Order of two Bloch levels at Z in an orthorhombic lattice with space group Pbcn

A particle in the infinite continuum has H = −∇² + V, with

V = −0.3 C₁ + 0.6 C₂ + 0.4 C₃
C₁ = cos x cos y
C₂ = cos x sin y sin z
C₃ = sin x sin 2z

The coordinates are the phases bᵢ·r of the cell's reciprocal basis, so ∇² = ∂x² + 1.5∂y² + 0.5∂z², with energies in units of ħ²b₁²/2m. Reciprocal vectors G = (h, j, l) have integer entries, and |G|² = h² + 1.5j² + 0.5l².

At Bloch vector k = (0, 0, 1/2), sector A is even under (x, y, z) → (−x, −y, −z) and (x + π, −y + π, −z). Sector B is odd under (−x + π, y + π, z) and (x + π, y + π, −z + π). Bound their lowest levels, E_A and E_B, and Δ = E_B − E_A.

Bounds are rounded outwards (lower ones down, upper ones up). Percentages and bounds on Δ come from the printed numbers.

Term by term V ≥ −(0.3×1 + 0.6×1 + 0.4×1) = −1.3, and subdividing the cell proves V ≥ v = −0.694.

Sector A has symmetrized waves of kinetic energy 0.125, 1.125, 1.125, …, of which 18 are needed.

function | kinetic energy t | mean square
f₁ = cos(z/2) | 0.125 | 1/2
f₂ = cos(3z/2) | 1.125 | 1/2
f₃ = sin x sin(3z/2) | 2.125 | 1/4
f₄ = cos x cos(y + z/2) | 2.625 | 1/4
f₅ = cos x cos(y − z/2) | 2.625 | 1/4
f₆ = cos x cos(y + 3z/2) | 3.625 | 1/4
f₇ = cos x cos(y − 3z/2) | 3.625 | 1/4
f₈ = cos 2x cos(z/2) | 4.125 | 1/4
f₉ = sin x sin(5z/2) | 4.125 | 1/4
f₁₀ = cos 2x cos(3z/2) | 5.125 | 1/4
f₁₁ = cos(2y + z/2) | 6.125 | 1/2
f₁₂ = cos(2y − z/2) | 6.125 | 1/2
f₁₃ = sin 2x sin(y − 3z/2) | 6.625 | 1/4
f₁₄ = cos(2y + 3z/2) | 7.125 | 1/2
f₁₅ = sin 2x sin(y + 5z/2) | 8.625 | 1/4
f₁₆ = cos 2x cos(2y + z/2) | 10.125 | 1/4
f₁₇ = cos 2x cos(2y − z/2) | 10.125 | 1/4
f₁₈ = cos 2x cos(2y + 3z/2) | 11.125 | 1/4

C₁f₁ = (1/2) f₄ + (1/2) f₅
C₂f₁ = −(1/4) f₄ + (1/4) f₅ − (1/4) f₆ + (1/4) f₇
C₃f₁ = (1/2) f₃ + (1/2) f₉
Vf₁ = 0.2 f₃ − 0.3 f₄ − 0.15 f₆ + 0.15 f₇ + 0.2 f₉
C₁f₄ = (1/4) f₁ + (1/4) f₈ + (1/4) f₁₁ + (1/4) f₁₆
C₂f₄ = −(1/8) f₁ + (1/8) f₂ − (1/8) f₈ + (1/8) f₁₀ + (1/8) f₁₂ − (1/8) f₁₄ + (1/8) f₁₇ − (1/8) f₁₈
C₃f₄ = −(1/4) f₁₃ + (1/4) f₁₅
Vf₄ = −0.15 f₁ + 0.075 f₂ − 0.15 f₈ + 0.075 f₁₀ − 0.075 f₁₁ + 0.075 f₁₂ − 0.1 f₁₃ − 0.075 f₁₄ + 0.1 f₁₅ − 0.075 f₁₆ + 0.075 f₁₇ − 0.075 f₁₈

So f₁ has energy θ = 0.125, and squared couplings (after normalization) w₃ = 0.2²/2 = 0.02, w₄ = 0.3²/2 = 0.045, w₆ = 0.15²/2 = 0.01125, w₇ = 0.15²/2 = 0.01125 and w₉ = 0.2²/2 = 0.02. Orthogonal to f₁ and f₄, H ≥ t + v ≥ 1.125 − 0.694 = 0.431. So E = 0.0783 is a lower bound if the Schur complement of H − E on f₁ and f₄ is nonnegative. Each other function lowers that by at most the product of its couplings over t + v − E, which leaves 1/2 × [[a, b], [b, c]], with
a = 0.0467 − 0.02/1.3527 − 0.0225/2.8527 − 0.02/3.3527 ≥ 0.01806
c = 1.27335 − 0.005625/0.3527 − 0.01125/3.3527 − 0.0028125/4.3527 − 0.01125/5.3527 − 0.005/5.8527 − 0.005625/6.3527 − 0.005/7.8527 − 0.005625/9.3527 − 0.0028125/10.3527 ≥ 1.24804
b = −0.15
As a > 0 and ac ≥ b², E_A ≥ 0.0783. From above, f₁ + u f₄ has energy (0.125 − 0.3 u + 1.3125 u²)/(1 + 0.5 u²), and u = 0.12 gives E_A ≤ 0.1072.

Sector B starts at t = 1.125, 1.625, 1.625, …, of which 17 are needed.

function | t | mean square
g₁ = cos x cos(z/2) + cos x sin(z/2) | 1.125 | 1/2
g₂ = cos(y + z/2) − sin(y − z/2) | 1.625 | 1
g₃ = sin(y + z/2) + cos(y − z/2) | 1.625 | 1
g₄ = cos x cos(3z/2) − cos x sin(3z/2) | 2.125 | 1/2
g₅ = cos(y + 3z/2) + sin(y − 3z/2) | 2.625 | 1
g₆ = sin(y + 3z/2) − cos(y − 3z/2) | 2.625 | 1
g₇ = sin x cos(y + 3z/2) − sin x sin(y − 3z/2) | 3.625 | 1/2
g₈ = sin 2x cos(3z/2) + sin 2x sin(3z/2) | 5.125 | 1/2
g₉ = cos 2x cos(y + z/2) − cos 2x sin(y − z/2) | 5.625 | 1/2
g₁₀ = cos 2x sin(y + z/2) + cos 2x cos(y − z/2) | 5.625 | 1/2
g₁₁ = sin x sin(y + 5z/2) − sin x cos(y − 5z/2) | 5.625 | 1/2
g₁₂ = cos 2x cos(y + 3z/2) + cos 2x sin(y − 3z/2) | 6.625 | 1/2
g₁₃ = cos 2x sin(y + 3z/2) − cos 2x cos(y − 3z/2) | 6.625 | 1/2
g₁₄ = sin 2x cos(5z/2) − sin 2x sin(5z/2) | 7.125 | 1/2
g₁₅ = cos x cos(2y + z/2) − cos x sin(2y − z/2) | 7.125 | 1/2
g₁₆ = cos x sin(2y + z/2) + cos x cos(2y − z/2) | 7.125 | 1/2
g₁₇ = cos x cos(2y + 3z/2) + cos x sin(2y − 3z/2) | 8.125 | 1/2

C₁g₁ = (1/4) g₂ + (1/4) g₃ + (1/4) g₉ + (1/4) g₁₀
C₂g₁ = −(1/8) g₂ + (1/8) g₃ − (1/8) g₅ − (1/8) g₆ − (1/8) g₉ + (1/8) g₁₀ − (1/8) g₁₂ − (1/8) g₁₃
C₃g₁ = (1/4) g₈ − (1/4) g₁₄
Vg₁ = −0.15 g₂ − 0.075 g₅ − 0.075 g₆ + 0.1 g₈ − 0.15 g₉ − 0.075 g₁₂ − 0.075 g₁₃ − 0.1 g₁₄
C₁g₂ = (1/2) g₁ + (1/2) g₁₅
C₂g₂ = −(1/4) g₁ + (1/4) g₄ + (1/4) g₁₆ − (1/4) g₁₇
C₃g₂ = (1/2) g₇ + (1/2) g₁₁
Vg₂ = −0.3 g₁ + 0.15 g₄ + 0.2 g₇ + 0.2 g₁₁ − 0.15 g₁₅ + 0.15 g₁₆ − 0.15 g₁₇

Here θ = 1.125, and w₂ = 0.15²×2 = 0.045, w₅ = 0.075²×2 = 0.01125, w₆ = 0.075²×2 = 0.01125, w₈ = 0.1² = 0.01, w₉ = 0.15² = 0.0225, w₁₂ = 0.075² = 0.005625, w₁₃ = 0.075² = 0.005625 and w₁₄ = 0.1² = 0.01. Keeping g₁ and g₂, with E = 0.93 below 1.625 − 0.694:
a = 0.195 − 0.0225/1.001 − 0.01/3.501 − 0.0225/4.001 − 0.01125/5.001 − 0.01/5.501 ≥ 0.1599
c = 1.39 − 0.0225/0.501 − 0.04/2.001 − 0.04/4.001 − 0.045/5.501 − 0.0225/6.501 ≥ 1.3034
b = −0.3
As a > 0 and ac ≥ b², E_B ≥ 0.93. From above, g₁ + u g₂ has energy (1.125 − 0.6 u + 3.25 u²)/(1 + 2 u²), and u = 0.26 gives E_B ≤ 1.048.

So far 0.8228 ≤ Δ ≤ 0.9697, which already puts A lower. Now let P project on a sector's n functions of least kinetic energy, listed above or not. Ritz's upper bound ignores the rest. Schur's lower bound keeps the couplings to them, but lowers V to −0.694 among them. Aronszajn's lowers W = V + 0.694 ≥ 0 to WP(PWP)⁻¹PW, and also bounds the second level, which Temple's inequality needs.

sector | n | Ritz (upper) | Schur | Aronszajn | Temple | (upper − best lower)/splitting | time
A | 1 | 0.125 | 0.072 | 0.075 | −0.227 | 5.3% | 5 ms
A | 3 | 0.125 | 0.072 | 0.075 | −0.006 | 5.3% | 5 ms
A | 7 | 0.098 | 0.083 | 0.083 | 0.047 | 1.6% | 5 ms
A | 16 | 0.08603 | 0.08582 | 0.08583 | 0.08450 | 0.021% | 7 ms
A | 36 | 0.085879 | 0.085846 | 0.085846 | 0.085503 | 0.0035% | 9 ms
A | 82 | 0.08584821 | 0.08584817 | 0.08584817 | 0.08584747 | 4.3×10⁻⁶% | 20 ms
B | 1 | 1.13 | 0.78 | 0.83 | no bound | 32% | 4 ms
B | 3 | 1.048 | 1.008 | 1.011 | 0.818 | 4.0% | 4 ms
B | 8 | 1.034 | 1.019 | 1.019 | 0.926 | 1.6% | 5 ms
B | 19 | 1.0253 | 1.0206 | 1.0207 | 0.9809 | 0.49% | 7 ms
B | 42 | 1.021192 | 1.021177 | 1.021177 | 1.020902 | 0.0016% | 11 ms

Hence 0.93532879 ≤ Δ ≤ 0.93534383, and A is lower. Among all the levels at this k (uncertified), E_A is shared by bands 1 and 2 and E_B is shared by bands 5 and 6.

First-order perturbation theory gives Δ = 1. Second order gives 0.125 − 0.02/2 − 0.045/2.5 − 0.0225/3.5 − 0.02/4 ≈ 0.08557 for A, which is provably too low, by about 0.030% of |Δ|. For B it gives 1.125 − 0.045/0.5 − 0.0225/1.5 − 0.01/4 − 0.0225/4.5 − 0.01125/5.5 − 0.01/6 ≈ 1.00879, which is provably too low, by about 1.3% of |Δ|.

Against E_A ≈ 0.08585, at n = 7 the Ritz value, 0.09726, is 0.01141 too high and the Schur bound, 0.08335, is 0.00250 too low. The omitted part of the state has mean kinetic energy 3.9 and mean potential −0.03 (uncertified), where the bound assumes −0.694. Giving every omitted function the least of their kinetic energies, 3.625, makes the Schur bound 0.08212, which multiplies its error by 1.5. Using the floor −1.3 instead makes the Schur bound 0.07992, which multiplies its error by 2.4.